Weighted clusters for the spin-1/2 ring-exchange model on the simple cubic lattice, K = 0.05

Spins 1/2 sit on the infinite simple cubic lattice. Its 3D cell has one site (A), and A(1,0,0) is A shifted by (1,0,0) cells. Each cell's three bonds are equivalent, with J = 1: A–A(1,0,0), A–A(0,1,0), A–A(0,0,1).
H = Σ J Sᵢ·Sⱼ + K Σ R counts each bond once, with K = 0.05 and ħ = 1. Each cell has a term R on the rings A–A(0,0,1)–A(0,1,1)–A(0,1,0), A–A(0,0,1)–A(1,0,1)–A(1,0,0) and A–A(0,1,0)–A(1,1,0)–A(1,0,0). It is the cyclic permutation of the four spins plus its inverse. Bound the ground-state energy per site, e.

Bounds are rounded outwards (lower ones down, upper ones up), and a tiny safety margin can shift even round values. Unless stated otherwise, gaps and percentages come from the printed numbers.

Let c be the mean of ⟨S·S⟩ over the bonds and r that of ⟨R⟩ over the rings. Then e = 3c + 0.15 r. One bond has S·S = −3/4, 1/4 at total spin 0, 1, with levels −0.75, 0.25. R lies between −2 and 2. Term by term, e ≥ −3 × 0.75 − 3 × 0.1 = −2.5500.

Any state bounds e from above. These repeat a unit along the given cell vectors, perhaps with commuting or disjoint gates on top, so that interval arithmetic can evaluate them on the infinite lattice.
optimized unit | repeated by | e ≤
two unentangled spins | (1,1,0) (1,0,1) (0,1,1) | −0.75 + 10⁻⁶
one 16-site cluster | (2,2,0) (2,−1,1) (1,−1,−2) | −0.8286
one 16-site cluster joined by four 4-site gates | (2,2,0) (2,−1,1) (1,−1,−2) | −0.8620

For Anderson's cluster bound, spread one cell's total couplings, 3 for c and 0.15 for r, over the matching terms in a cluster, to make an operator W. Averaged over its symmetry copies, ⟨W⟩ = e in the ground state, so e ≥ λ for its lowest eigenvalue λ. The weights can be tuned, and other terms added with weights that cancel over equivalent places, since neither changes that average. These are six of 29 clusters tried with tuned weights, each the best trade-off of bound and simplicity in its size range, except IV, picked as a weaker contrast:
I, a square with two of its 16 neighbours: A, A(1,0,0), A(1,1,0), A(0,1,0), A(0,1,1), A(0,1,−1)
II, a hexagon with two of its 20 neighbours: A, A(1,0,0), A(1,1,0), A(1,1,1), A(0,1,1), A(0,0,1), A(0,1,0), A(0,1,2)
III, A with its six neighbours and four further sites: A, A(−1,0,0), A(1,0,0), A(0,1,0), A(0,−1,0), A(0,0,1), A(0,0,−1), A(0,1,1), A(0,1,−1), A(0,−1,1), A(0,−1,−1)
IV, a square with eight of its 16 neighbours: A, A(1,0,0), A(1,1,0), A(0,1,0), A(−1,0,0), A(0,−1,0), A(2,0,0), A(1,−1,0), A(−1,1,0), A(0,2,0), A(2,1,0), A(1,2,0)
V, A with its six neighbours and six further sites: A, A(−1,0,0), A(1,0,0), A(−2,0,0), A(2,0,0), A(0,1,0), A(0,−1,0), A(0,0,1), A(0,0,−1), A(0,1,1), A(0,1,−1), A(0,−1,1), A(0,−1,−1)
VI, A with its six neighbours and nine further sites: A, A(−1,0,0), A(1,0,0), A(−2,0,0), A(0,1,0), A(0,−1,0), A(0,0,1), A(0,0,−1), A(−1,1,0), A(−1,−1,0), A(−1,0,1), A(−1,0,−1), A(0,1,1), A(0,1,−1), A(0,−1,1), A(0,−1,−1)

The table has certified lower bounds on e, with the number of free weights in brackets. The gap is from a row's best bound to the best trial state's energy, relative to 0.8995, that state's depth below the infinite-temperature energy 0.0375.
cluster | sites | bonds | equal weights | tuned weights | added pair terms | added four-site terms | gap | seconds
I | 6 | 6 | −1.1845 | −1.1162 (2) | −1.1008 (4) | −1.1001 (5) | 26% | <0.1
II | 8 | 10 | −1.1122 | −1.0782 (6) | −1.0657 (13) | −1.0537 (61) | 21% | 0.2
III | 11 | 14 | −1.1293 | −0.9984 (2) | −0.9946 (6) | −0.9881 (27) | 14% | 1
IV | 12 | 16 | −1.1135 | −1.0426 (3) | −1.0292 (6) | −1.0185 (60) | 17% | 2
V | 13 | 16 | −1.1775 | −0.9966 (3) | −0.9833 (9) | −0.9770 (37) | 13% | 3
VI | 16 | 23 | −1.0403 | −0.9691 (7) | −0.9449 (24) | not run | 9.2% | 18
On VI, tuned weights close 40% of the gap from −1.0403 and added pair terms 14%. The 11 sites of III beat the 12 of IV by 0.0304.

Number the sites of VI from 1 to 16. Each row's terms share its weight evenly.
for | terms | equal weight | mean in a ground state of that W | tuned weight
c | 1–2 | 3/23 | −0.178 | 0.43
c | 1–3 | 3/23 | −0.562 | 0.21
c | 1–5, 1–6, 1–7, 1–8 | 12/23 | −0.206 | 1.18
c | 2–4 | 3/23 | −0.369 | 0.11
c | 2–9, 2–10, 2–11, 2–12 | 12/23 | −0.316 | 0.52
c | 5–9, 6–10, 7–11, 8–12 | 12/23 | −0.402 | 0.18
c | 5–13, 5–14, 6–15, 6–16, 7–13, 7–15, 8–14, 8–16 | 24/23 | −0.372 | 0.37
r | 2–9–5–1, 2–11–7–1, 10–2–1–6, 12–2–1–8 | 0.075 | −0.179 | 0.08
r | 1–7–13–5, 6–15–7–1, 8–1–5–14, 16–6–1–8 | 0.075 | −0.162 | 0.07
Equal weights let c be −0.562 on 1–3 but −0.178 on the equivalent 1–2. Tuning gives these two terms the weights 0.21 and 0.43, and both means become −0.323 in a mixture of the tuned W's lowest states. For total Sᶻ = 0, 1, 2, 3, 4, W's lowest levels are −0.9691, −0.9691, −0.9691, −0.9250, −0.8613, and no other sector goes below the least of them. With these rounded weights, interval Cholesky factorization proves W ≥ −0.9692, so e ≥ −0.9692. The table's −0.9691 comes from a separate certificate, with the weights tuned to seven decimals.

That optimum still tells apart operators that the lattice makes equivalent. Added terms equalize the sets (a), (b) and (c) in turn, each the best of up to four tried, using 13 of the 17 further free weights.
set | added terms | mean just before its turn | weight
(a) | S·S on 1–9, 1–10, 1–11, 1–12 | 0.227 | −0.597
(a) | S·S on 1–13, 1–14, 1–15, 1–16 | 0.216 | −0.716
(a) | S·S on 2–5, 2–6, 2–7, 2–8 | 0.229 | 0.32
(a) | S·S on 3–5, 3–6, 3–7, 3–8 | 0.244 | 0.076
(a) | S·S on 4–9, 4–10, 4–11, 4–12 | 0.246 | 0.227
(a) | S·S on 5–7, 5–8, 6–7, 6–8 | 0.241 | 0.371
(a) | S·S on 9–11, 9–12, 10–11, 10–12 | 0.246 | 0.127
(a) | S·S on 9–13, 9–14, 10–15, 10–16, 11–13, 11–15, 12–14, 12–16 | 0.241 | 0.192
(b) | S·S on 1–4 | 0.208 | −0.301
(b) | S·S on 2–3 | 0.220 | 0.108
(b) | S·S on 5–6, 7–8 | 0.242 | 0.045
(b) | S·S on 9–10, 11–12 | 0.247 | 0.052
(b) | S·S on 13–14, 13–15, 14–16, 15–16 | 0.245 | 0.096
(c) | S·S on 2–13, 2–14, 2–15, 2–16 | −0.230 | 0.081
(c) | S·S on 3–13, 3–14, 3–15, 3–16 | −0.274 | −0.091
(c) | S·S on 5–11, 5–12, 6–11, 6–12, 7–9, 7–10, 8–9, 8–10 | −0.248 | 0.01
The nine earlier weights are now 0.461, 0.307, 1.493, 0.076, 0.36, 0.098, 0.205, 0.076, 0.074. With this rounding, W ≥ −0.9475, so e ≥ −0.9475, a gain of 0.0217. With unrounded weights, the three steps bring 73.3%, 21.2% and 5.5% of the gain. The table's −0.9449 comes from a separate certificate, with all 24 free weights tuned to seven decimals.

The best lower bound is the table's entry for VI with added pair terms, whose certificate isn't printed. So −0.9449 ≤ e ≤ −0.8620, which is 0.1120 to 0.1949 below the unentangled state's −0.75. Diagonalizing 16 sites with periods (2,2,0) (2,−1,1) (1,−1,−2) gives an uncertified −0.9588, which the lower bound rules out for the infinite lattice.
uncertified mean | optimum of cluster VI | best trial state | difference × coefficient in e
c | −0.3150 | −0.2897 | 0.0759
r | 0.0014 | 0.0480 | 0.0070
The last column adds up to 0.0829, which is cluster VI's gap.

Retuning cluster V, without added terms, at other values of K gives these bounds, beside its uncertified means:
K | e ≥ | c | r
−0.55 | −2.5854 | −0.12 | 1.34
−0.35 | −1.8099 | −0.17 | 1.23
−0.15 | −1.1955 | −0.29 | 0.69
0.25 | −1.4828 | −0.16 | −1.35
0.45 | −2.3103 | −0.15 | −1.39
0.85 | −3.9812 | −0.14 | −1.40
Used as a trial state at another K, the original ground state has energy e + (3r)(K − 0.05), which can't be below that row's bound. Since e ≤ −0.8620, K = 0.25 gives r ≥ (−1.4828 + 0.8620)/0.6 ≥ −1.035 and K = −0.15 gives r ≤ (−1.1955 + 0.8620)/(−0.6) ≤ 0.556.